A quantum dot of 16 unit cubes in four layers

Layer 1:
· · · ·
· · A ·
· · · ·
B · · ·

Layer 2:
· · · ·
· · C ·
D E · ·
F · · ·

Layer 3:
· G · ·
H I J ·
K L M N
· O · ·

Layer 4:
· P · ·
· · · ·
· · · ·
· · · ·

Layers are stacked along z, with x to the right and y up the page. Bound the lowest eigenvalue λ of the continuum −∇² in the union of A to P, with ψ = 0 on its surface. Then bound the probabilities of some well-occupied cubes.

Bounds, including those on probabilities, are rounded outwards (lower ones down, upper ones up). Gaps and the probabilities' ranges come from the printed bounds.

Enlarging the dot lowers λ, so the enclosing 4×4×4 box gives λ ≥ π²(1/16 + 1/16 + 1/16) ≥ 1.850. The ball of the same volume 16, with a radius just under 1.5632, lies lower too (Faber–Krahn), so λ ≥ π²/1.5632² ≥ 4.038. Along a wall-to-wall chord of length ℓ, the kinetic energy is at least π²/ℓ² per unit probability. Summed over the axis-parallel chords through a point, 1/ℓ² is 1/16 + 1/16 + 1/4 = 3/8 in L; 1/9 + 1/9 + 1/4 = 17/36 in J; 1/16 + 1/4 + 1/4 = 9/16 in K; 1/4 + 1/4 + 1/4 = 3/4 in D; 1/16 + 1/9 + 1 = 169/144 in I; 1/16 + 1/4 + 1 = 21/16 in G and M; and no less in A, B, C, E, F, H, N, O and P. So λ ≥ 3π²/8 ≥ 3.701.

A plane section, which costs at least its own lowest level (certified separately), can replace two of the chords. Each cube then pays for its section and for the chord normal to it.

normal | sections and their lower bounds | a cheapest cube | λ ≥
x | EGILOP 7.99; BDFHK 8.12; ACJM 9.35; N 19.73 | L: 7.99 + π²/16 | 8.60
y | DEKLMN 4.69; ACHIJ 9.18; BF, GP 12.33; O 19.73 | L: 4.69 + π²/16 | 5.30
z | GHIJKLMNO 2.97; DEF 9.58; A, B, C, P 19.73 | J: 2.97 + π²/9 | 4.06

The inscribed 3×2×1 box HIJKLM gives λ ≤ 49π²/36 ≤ 13.44. A better trial state mixes the normalized ground states of four boxes, each extended by zero: u₁ on HIJKLM (3×2×1, level 13.44), u₂ on DEKL (2×1×2, level 14.81), u₃ on GILO (1×4×1, level 20.36) and u₄ on DF (1×2×1, level 22.21). Where they overlap, (∫uᵢuⱼ, ∫∇uᵢ·∇uⱼ) is (0.291, 1.77) for u₁u₂; (0.607, 7.05) for u₁u₃; (0.208, 1.16) for u₂u₃; (0.216, 1.61) for u₂u₄. These are rounded to the safe side, and ψ = 10u₁ + 7u₂ + 2u₃ + u₄ has ∫ψ² ≥ 227.868 and ∫|∇ψ|² ≤ 2758.16, so λ ≤ 12.11.

Hersch's method gives each shared face its own number p, and adds p∫ψ² over that face to the energy on one side and −p∫ψ² on the other, which changes nothing in total. Each cube then separates into intervals with these Robin coefficients at their ends (∞ at walls), and λ is at least the lowest cube's level. The table gives each interval's two coefficients and its ground state, with rounded constants and coordinates measured within the cube, and adds up the exact levels, each rounded down.

cube | x ends: ground state | y | z | level ≥
A | (∞, ∞): sin(πx) | (∞, ∞): sin(πy) | (∞, −3.2): sinh(3.19z) | 9.86 + 9.86 − 10.18 = 9.54
B | (∞, ∞): sin(πx) | (∞, ∞): sin(πy) | (∞, −3.2): sinh(3.19z) | 9.86 + 9.86 − 10.18 = 9.54
C | (∞, ∞): sin(πx) | (∞, ∞): sin(πy) | (3.2, −3.2): exp(3.2z) | 9.86 + 9.86 − 10.24 = 9.48
D | (∞, 0): sin(πx/2) | (2.5, ∞): sin(2.38(1−y)) | (∞, −0.5): sin(1.17z) | 2.46 + 5.66 + 1.35 = 9.47
E | (0, ∞): cos(πx/2) | (∞, ∞): sin(πy) | (∞, −1.8): sinh(1.68z) | 2.46 + 9.86 − 2.82 = 9.50
F | (∞, ∞): sin(πx) | (∞, −2.5): sinh(2.46y) | (3.2, ∞): sin(2.48(1−z)) | 9.86 − 6.08 + 6.15 = 9.93
G | (∞, ∞): sin(πx) | (−2.5, ∞): sinh(2.46(1−y)) | (∞, 3.2): sin(2.48z) | 9.86 − 6.08 + 6.15 = 9.93
H | (∞, −0.3): sin(1.35x) | (−1.6, ∞): sinh(1.43(1−y)) | (∞, ∞): sin(πz) | 1.82 − 2.04 + 9.86 = 9.64
I | (0.3, 0.5): cos(0.861x − 0.34) | (−1.1, 2.5): sinh(0.968(1−y) + 0.41) | (∞, ∞): sin(πz) | 0.74 − 0.94 + 9.86 = 9.66
J | (−0.5, ∞): sin(1.17(1−x)) | (−0.2, ∞): sin(1.43(1−y)) | (3.2, ∞): sin(2.48(1−z)) | 1.35 + 2.05 + 6.15 = 9.55
K | (∞, −0.5): sin(1.17x) | (∞, 1.6): sin(2.20y) | (0.5, ∞): sin(1.84(1−z)) | 1.35 + 4.83 + 3.37 = 9.55
L | (0.5, 1.8): cos(1.31x − 0.37) | (3.2, 1.1): sin(1.67y + 0.48) | (1.8, ∞): sin(2.25(1−z)) | 1.71 + 2.79 + 5.04 = 9.54
M | (−1.8, 3.2): sinh(1.77(1−x) + 0.62) | (∞, 0.2): sin(1.69y) | (∞, ∞): sin(πz) | −3.14 + 2.85 + 9.86 = 9.57
N | (−3.2, ∞): sinh(3.19(1−x)) | (∞, ∞): sin(πy) | (∞, ∞): sin(πz) | −10.18 + 9.86 + 9.86 = 9.54
O | (∞, ∞): sin(πx) | (∞, −3.2): sinh(3.19y) | (∞, ∞): sin(πz) | 9.86 − 10.18 + 9.86 = 9.54
P | (∞, ∞): sin(πx) | (∞, ∞): sin(πy) | (−3.2, ∞): sinh(3.19(1−z)) | 9.86 + 9.86 − 10.18 = 9.54

Hence λ ≥ 9.47, set by D, which beats the planes' 8.60. Subdividing tightens this. Each row below uses the optimal p on its grid for the lower bound, and Rayleigh–Ritz with piecewise triquadratic functions for the upper one. Graded parts grow as 1:3:5 from both ends.

parts per side | numbers p | functions | lower | upper | gap/upper | time
1 | 18 | 37 | 9.57 | 11.10 | 14% | 20 ms
2 equal | 264 | 603 | 9.95 | 10.89 | 8.6% | 60 ms
4 equal | 2592 | 6391 | 10.32 | 10.78 | 4.3% | 0.6 s
4 graded | 2592 | 6391 | 10.45 | 10.75 | 2.8% | 0.6 s
6 graded | 9288 | 23507 | 10.57 | 10.73 | 1.5% | 4.6 s

Add a potential ±v where the ground state has probability P. As a trial state it gives λ(±v) ≤ λ ± vP, so with λ ≤ 10.73, Hersch's lower bounds on λ(+v) and λ(−v) confine P.

place | v | λ(+v) ≥ | λ(−v) ≥ | proved range of P | best trial state
L | 5 | 11.97 | 7.95 | 24.8% to 55.6% | 40.3%
K | 5 | 11.03 | 9.15 | 6.0% to 31.6% | 17.2%
I | 5 | 10.88 | 9.35 | 3.0% to 27.6% | 13.3%